A particle in a convex octagon

The vertices are A(1, 0), B(4, 0), C(8, 2), D(8, 4), E(7, 6), F(3, 6), G(0, 4) and H(0, 1). Bound the lowest eigenvalue λ of the continuum −∇² with hard walls.

Bounds are rounded outwards (lower ones down, upper ones up), and mean energies are rounded up. Gaps and errors come from the printed bounds.

Each side has a linear function d that vanishes on it, and a point's distance from it is d/|∇d|.

side | function | length | value at (4, 3) | length/distance
AB | d₁ = y | 3 | 3 | 1
BC | d₂ = 2y + 4 − x | 2√5 | 6 | 5/3
CD | d₃ = 8 − x | 2 | 4 | 1/2
DE | d₄ = 20 − 2x − y | √5 | 9 | 5/9
EF | d₅ = 6 − y | 4 | 3 | 4/3
FG | d₆ = 2x + 12 − 3y | √13 | 11 | 13/11
GH | d₇ = x | 3 | 4 | 3/4
HA | d₈ = x + y − 1 | √2 | 6 | 1/3

The area is S = 39.5, the perimeter P = 23.728, and the last column adds up to Q = 7.3207. As 2d₂ + d₅ + d₆ = 26, the inradius is R ≤ 26/(2√5 + 1 + √13) ≤ 2.865. With j = 2.4048255… the first zero of J₀, the classical inequalities for convex regions give:

name | inequality | bound
Hersch | λ ≥ (π/2R)² | 0.3006
Makai | λ ≥ (πP/4S)² | 0.2225
Faber–Krahn | λ ≥ πj²/S | 0.4599
Pólya–Szegő | λ ≤ j²Q/2S | 0.5360
Pólya | λ ≤ (πP/2S)² | 0.8904

Next, |∇ψ|² = (7/9)(∂xψ)² + (2/27)(∂xψ + 3∂yψ)² + (1/27)(2∂xψ − 3∂yψ)². The longest chords in these directions are 8×(1, 0) (between G and D), 2×(1, 3) (between F and A) and (13/8)×(2, −3) (between F and (25/4, 9/8)). On a chord t×v, the squared derivative along v costs at least π²/t², so λ ≥ π²(7/576 + 1/54 + 64/4563) ≥ 0.4411.

Barta's bound is the infimum of −∇²φ/φ for a positive φ. With φ = d₁^0.2 d₂^0.8 d₃^0.4 d₄^0.6 d₅^0.5 d₆^0.5 d₇^0.6 d₈^0.5 that ratio is

0.16/d₁² + 0.8/d₂² + 0.24/d₃² + 1.2/d₄² + 0.25/d₅² + 3.25/d₆² + 0.24/d₇² + 0.5/d₈² − 0.64/(d₁d₂) + 0.24/(d₁d₄) + 0.2/(d₁d₅) + 0.6/(d₁d₆) − 0.2/(d₁d₈) − 0.64/(d₂d₃) + 1.6/(d₂d₅) + 6.4/(d₂d₆) + 0.96/(d₂d₇) − 0.8/(d₂d₈) − 0.96/(d₃d₄) + 0.8/(d₃d₆) + 0.48/(d₃d₇) + 0.4/(d₃d₈) − 0.6/(d₄d₅) + 0.6/(d₄d₆) + 1.44/(d₄d₇) + 1.8/(d₄d₈) − 1.5/(d₅d₆) + 0.5/(d₅d₈) − 1.2/(d₆d₇) + 0.5/(d₆d₈) − 0.6/(d₇d₈).

Exact Bernstein coefficients on 8 triangles show it to be at least 0.365. At (3.9, 2.9), where d = (2.9, 5.9, 4.1, 9.3, 3.1, 11.1, 3.9, 5.8), it is 0.3658. This bound is below Faber–Krahn's.

Crouzeix–Raviart elements prove λ₂ ≥ 1.01, so Temple's bound is mean − variance/(1.01 − mean). The trial states are d₁d₂d₃d₄d₅d₆d₇d₈ times a polynomial. The mean energy and variance below belong to the polynomial that is best for Temple, and Rayleigh's upper bound has its own.

degree | terms | mean | variance | Temple | Rayleigh | gap/Rayleigh | time
0 | 1 | 0.5537 | 0.1967 | 0.1226 | 0.5537 | 78% | 10 ms
1 | 3 | 0.5530 | 0.1962 | 0.1236 | 0.5512 | 78% | 10 ms
2 | 6 | 0.5265 | 0.16323 | 0.1888 | 0.5173 | 64% | 20 ms
4 | 15 | 0.5238 | 0.1204 | 0.2761 | 0.5083 | 46% | 30 ms
6 | 28 | 0.5181 | 0.0963 | 0.3223 | 0.5057 | 36% | 40 ms
8 | 45 | 0.5144 | 0.0784 | 0.3562 | 0.50472 | 29% | 70 ms

Lehmann–Goerisch with 1131 quintic finite-element functions gives 0.5039292 ≤ λ ≤ 0.5039299. Measured from the latter, Temple's error at degree 8 is about 190 times Rayleigh's. At D, with 153.4°, ψ grows as r^1.17, but these polynomials as r².